Bounds on the charge gap of an 11-site piece of the square lattice in the Hubbard model

The sites, with one orbital each, lie on a square grid:

 1   2       3   4
 5   6   7   8
     9  10  11

The 13 nearest-neighbour bonds are 1–2, 3–4, 5–6–7–8, 9–10–11, 1–5, 2–6, 3–8, 6–9, 7–10 and 8–11. The Hamiltonian is H = −t Σ hᵢⱼ + Σ εᵢnᵢ + U Σ nᵢ↑nᵢ↓, where hᵢⱼ = Σσ (c†ᵢσ cⱼσ + h.c.) hops along a bond. Here t = 1 and U = 3, so energies are in units of t. The site energy εᵢ is −1 on site 9, and 0 elsewhere.

E(N) is the lowest energy of this finite lattice model with N electrons and any spin. We bound Δ = E(12) + E(10) − 2E(11).

Bounds are rounded outwards (lower ones down, upper ones up). Differences and percentages come from the printed numbers.

The one-electron levels are −2.815, −1.928, −1.487, −0.860, −0.404, 0, 0.218, 0.534, 1.233, 1.921 and 2.588, so 11 free electrons leave an open shell, with one in the orbital at 0. Site by site, the frontier orbital is (0, 0.71, 0, 0, −0.71, 0, 0, 0, 0, 0, 0) at 0.

energy | N = 10 | N = 11 | N = 12 | second difference
free electrons | −14.988 | −14.988 | −14.988 | 0.000
least interaction energy | 0 | 0 | 3 | 3
best determinant found (upper bounds) | −8.624 | −7.969 | −5.996 | 1.318
Lanczos vector (upper bounds) | −9.632 | −8.832 | −6.845 | 1.187

The Lanczos vectors have spins 0, 1/2 and 1. To prove Δ > 0, lower bounds on E(10) and E(12) must add up to more than 2×(−8.832) = −17.664. For each N we minimize ⟨H⟩ over moments for which ⟨A†B⟩ is a positive semidefinite matrix and ⟨A†(Σnᵢ − N)⟩ = 0, averaging over the symmetry (2↔5), and verify the dual solution in interval arithmetic. For N = 11 every multiplet has a member with total Sᶻ = ½, so that is fixed too. Rung 0 draws A and B from 1, cᵢσ, nᵢ, nᵢ↑nᵢ↓, cᵢ↑cᵢ↓ and the spins Sᵢ, and each later rung adds a family, all together with adjoints, spin-rotated images and i ↔ j.

rung | added | most moments | seconds | E(10) ≥ | E(11) ≥ | E(12) ≥ | Δ ≥ | Δ ≤
0 | – | 625 | 0.6 | −14.716 | −14.716 | −11.857 | −8.909 | 12.955
1 | nᵢ↓cᵢ↑ on the 11 sites | 899 | 0.8 | −10.889 | −9.764 | −8.070 | −1.295 | 3.051
2 | Sᶻᵢcⱼ↑ + S⁻ᵢcⱼ↓ on the 13 bonds | 2097 | 6.6 | −10.279 | −9.235 | −7.482 | −0.097 | 1.993
3 | Sᶻᵢcₖ↑ + S⁻ᵢcₖ↓ on the 15 pairs i, k two bonds apart | 4482 | 44 | −10.032 | −9.064 | −7.258 | 0.374 | 1.651

Rung 3 is the first to prove Δ > 0. By the last, 11 electrons are favoured over both 10 and 12 for every chemical potential between −8.832 + 10.032 = 1.200 and −7.258 + 8.832 = 1.574. The last brackets on the three energies are 0.400, 0.232 and 0.413 wide, which makes that on Δ 1.277 wide, or 108% of the trial states' |Δ|.

Rung 2 gives these bounds when it is told less about the sector.

rung 2 with | E(10) ≥ | E(11) ≥ | E(12) ≥ | Δ ≥ | Δ ≤
no condition on Sᶻ | −10.279 | −9.265 | −7.482 | −0.097 | 2.053
only ⟨Σnᵢ⟩ = N | −10.279 | −9.265 | −7.482 | −0.097 | 2.053

These are some of the last rung's uncertified moments, with the symmetry-averaged trial states' in brackets.

moment | N = 10 | N = 11 | N = 12
⟨n₁⟩ | 0.891 (0.914) | 0.990 (0.993) | 1.062 (1.026)
⟨n₂⟩ | 0.906 (0.963) | 0.995 (0.998) | 1.042 (1.008)
⟨n₃⟩ | 0.937 (0.967) | 0.991 (0.993) | 1.047 (1.053)
⟨n₄⟩ | 0.929 (0.952) | 0.988 (0.990) | 1.051 (1.058)
⟨n₆⟩ | 0.870 (0.811) | 0.977 (0.977) | 1.076 (1.050)
⟨n₇⟩ | 0.865 (0.795) | 0.985 (0.989) | 1.107 (1.127)
⟨n₈⟩ | 0.875 (0.876) | 0.973 (0.968) | 1.083 (1.103)
Σ⟨nᵢ↑nᵢ↓⟩ | 1.004 (1.136) | 1.345 (1.405) | 1.990 (2.137)

Around other electron numbers, rung 2 gives:

N | E(N) ≥ | E(N) ≤ | Δ ≥ | trial Δ | Δ ≤
7 | −11.129 | −10.838 | – | – | –
8 | −11.142 | −10.717 | −0.506 | 0.366 | 1.216
9 | −10.811 | −10.230 | −0.961 | 0.111 | 1.273
10 | −10.279 | −9.632 | −0.782 | 0.202 | 1.496
11 | −9.235 | −8.832 | −0.097 | 1.187 | 1.993
12 | −7.482 | −6.845 | −0.753 | 0.282 | 1.556
13 | −5.208 | −4.576 | −1.019 | 0.101 | 1.365
14 | −2.689 | −2.206 | −0.653 | 0.255 | 1.221
15 | 0.143 | 0.419 | – | – | –